Choosing moments to bound the energy of a C₂₄H₁₈ hydrocarbon with four hexagons in the Hubbard model

The molecule is C₂₄H₁₈, with the SMILES C(=Cc1ccc2ccc(-c3ccccc3)cc2c1)c1ccccc1. Its 24 carbons, numbered in that order, have one π orbital each, and the 27 bonds are 1–2–…–15, 16–17–18, 19–20–21–22–23–24, 1–19, 3–18, 6–17, 9–16, 10–15 and 19–24. The Hamiltonian is H = −t Σ hᵢⱼ + U Σ nᵢ↑nᵢ↓, where hᵢⱼ = Σσ (c†ᵢσ cⱼσ + h.c.) hops along a bond. Here t = 1 and U = 4, so energies are in units of t.

E₀ is the lowest energy of this finite lattice model with 24 π electrons. Which of 12 families of constraints raise a lower bound on it most?

Bounds are rounded outwards (lower ones down, upper ones up). Unless stated otherwise, gaps and percentages come from the printed numbers.

The Hückel levels are ±2.406, ±2.185, ±2.103, ±1.791, ±1.494, ±1.304, ±1.200, ±1 (twice), ±0.918, ±0.619 and ±0.456, so 24 free electrons close a shell below a gap of 0.912, at a total of −32.95. With the interaction, the best determinant found, which breaks spin symmetry with |n↑ − n↓| up to 0.78, gives E₀ ≤ −12.502, and a matrix-product state of bond dimension 200 gives E₀ ≤ −15.419. Their difference, 2.917, serves as the correlation energy.

A ground state makes the matrix ⟨A†B⟩ positive semidefinite for A, B in any list of operators, and has ⟨A†(Σnᵢ − 24)⟩ = 0, so the least ⟨H⟩ under these conditions is a lower bound. The first list has 1, cᵢσ, nᵢ, nᵢ↑nᵢ↓, cᵢ↑cᵢ↓, the spins Sᵢ and their adjoints. Averaging over spin rotations, particle–hole conjugation and the four permutations of the atoms that preserve H leaves 906 unknown moments, and the bound is −32.953, which up to rounding is no better than dropping the interaction. No state has the optimal moments found. They make atom 3 empty, single and double with probabilities p₀ = 0.000, p₁ = 1.000 and p₂ = 0.000, for which Cauchy–Schwarz limits √(⟨h₂₃⟩² + ⟨h₃₄⟩² + ⟨h₃,₁₈⟩²) to √(8p₁)(√p₀ + √p₂) = 0.00, yet they have √(0.871² + 1.085² + 1.304²) = 1.91.

At atom 3 the equations of motion are
  [c₃↑, H] = −c₂↑ − c₄↑ − c₁₈↑ + 4n₃↓c₃↑,
  [n₃↓c₃↑, H] = 4n₃↓c₃↑ − (n₃↓c₂↑ − S⁻₃c₂↓ + c†₂↓c₃↑c₃↓) − (n₃↓c₄↑ − S⁻₃c₄↓ + c†₄↓c₃↑c₃↓) − (n₃↓c₁₈↑ − S⁻₃c₁₈↓ + c†₁₈↓c₃↑c₃↓).
They suggest some of these 12 candidates, each taken together with adjoints, spin-rotated images and i ↔ j:
- Hubbard operators: nᵢ↓cᵢ↑ on the 24 atoms
- spin-flip hops: c†ᵢ↑cⱼ↓ on the 27 bonds
- singlet pairs: cᵢ↑cⱼ↓ − cᵢ↓cⱼ↑ on the 27 bonds
- spin-dressed electrons: Sᶻᵢcⱼ↑ + S⁻ᵢcⱼ↓ on the 27 bonds
- charge-dressed electrons: nᵢcⱼ↑ on the 27 bonds
- pair-dressed holes: c†ⱼ↓cᵢ↑cᵢ↓ on the 27 bonds
- assisted hops: Σσ (nᵢ,−σ − ½)c†ᵢσ cⱼσ on the 27 bonds
- distant spin dressings: Sᶻᵢcₖ↑ + S⁻ᵢcₖ↓ on the 36 pairs i, k two bonds apart
- distant charge dressings: nᵢcₖ↑ on the 36 pairs i, k two bonds apart
- two-site density matrices: ρ ⪰ 0 on the 27 bonds
- three-site density matrices: ρ ⪰ 0 on the 36 connected triples
- stationarity conditions: ⟨[H, A†B]⟩ = 0, true of any eigenstate, for A and B of the form cᵢ↑ or nᵢ↓cᵢ↑

Each round tries every candidate left. The table gives the share of the remaining gap that it closes, and the best is kept. A row ends when its family is kept, and too large means over 3500 moments. Nothing tried in round 4 reaches 2%, so we stop there. Figures for sets whose bounds aren't printed use unrounded values.

candidate | round 1 | round 2 | round 3 | round 4
Hubbard operators | 87%
spin-flip hops | 0.5% | 0% | 8% | too large
singlet pairs | 48% | 0% | 0% | 0.3%
spin-dressed electrons | 0% | 50%
charge-dressed electrons | 61% | 20% | too large | too large
pair-dressed holes | 48% | 6% | too large | too large
assisted hops | 43% | too large | too large | too large
distant spin dressings | 0% | 21% | too large | too large
distant charge dressings | 0% | 3% | too large | too large
two-site density matrices | 33% | 0% | 0% | 0%
three-site density matrices | 72% | 16% | 20%
stationarity conditions | 0% | 0% | 0.4% | 1%

round | added | moments | largest block | seconds for the kept set | E₀ ≥ | gap/correlation energy
1 | Hubbard operators | 1192 | 40 | 1 | −17.706 | 78%
2 | spin-dressed electrons | 2384 | 82 | 6.3 | −16.555 | 39%
3 | three-site density matrices | 3214 | 82 | 21 | −16.332 | 31%

The spin-dressed electrons work together with the Hubbard operators: they raise the bound by under 0.001 in round 1, but by 1.151 in round 2. Once the Hubbard operators are in, the gain from three-site density matrices falls from 12.590 to 0.361. Leaving one family out of the final set multiplies its gap by 2.7 (Hubbard operators), 2.1 (spin-dressed electrons) and 1.24 (three-site density matrices).

Here are some uncertified moments of the optima found, beside the symmetry-averaged trial state's. Spin correlations are left out where the energy needn't fix them yet.

moment | round 1 | round 2 | round 3 | trial state
⟨n₁↑n₁↓⟩ | 0.085 | 0.094 | 0.099 | 0.100
⟨n₂↑n₂↓⟩ | 0.085 | 0.094 | 0.099 | 0.101
⟨n₃↑n₃↓⟩ | 0.112 | 0.120 | 0.124 | 0.129
⟨n₄↑n₄↓⟩ | 0.089 | 0.098 | 0.103 | 0.110
⟨n₅↑n₅↓⟩ | 0.090 | 0.099 | 0.103 | 0.109
⟨n₆↑n₆↓⟩ | 0.110 | 0.119 | 0.125 | 0.134
⟨n₇↑n₇↓⟩ | 0.089 | 0.099 | 0.103 | 0.110
⟨h₁₂⟩ | 1.110 | 1.165 | 1.205 | 1.263
⟨h₁,₁₉⟩ | 0.889 | 0.806 | 0.788 | 0.663
⟨h₂₃⟩ | 0.891 | 0.812 | 0.795 | 0.669
⟨h₃₄⟩ | 0.930 | 0.909 | 0.907 | 0.893
⟨h₃,₁₈⟩ | 0.970 | 0.999 | 1.016 | 1.080
⟨h₄₅⟩ | 1.113 | 1.124 | 1.151 | 1.163
⟨h₅₆⟩ | 0.942 | 0.918 | 0.919 | 0.878
⟨S₁·S₂⟩ | – | −0.470 | −0.444 | −0.487
⟨S₁·S₁₉⟩ | – | −0.259 | −0.197 | −0.132
⟨S₂·S₃⟩ | – | −0.263 | −0.201 | −0.135
⟨S₃·S₄⟩ | – | −0.306 | −0.246 | −0.230
⟨S₃·S₁₈⟩ | – | −0.352 | −0.301 | −0.334
⟨S₄·S₅⟩ | – | −0.427 | −0.392 | −0.393

With the multipliers checked in interval arithmetic, the families kept give −16.332 ≤ E₀ ≤ −15.419. For other values of U, here is the bracket with the first list and Hubbard operators. Adding the spin-flip hops, singlet pairs, two-site density matrices or stationarity conditions closes under 0.5% of it in each case.

U | 1 | 2 | 8 | 16
E₀ ≤ | −27.345 | −22.542 | −8.656 | −4.488
E₀ ≥ | −27.627 | −23.492 | −11.424 | −6.410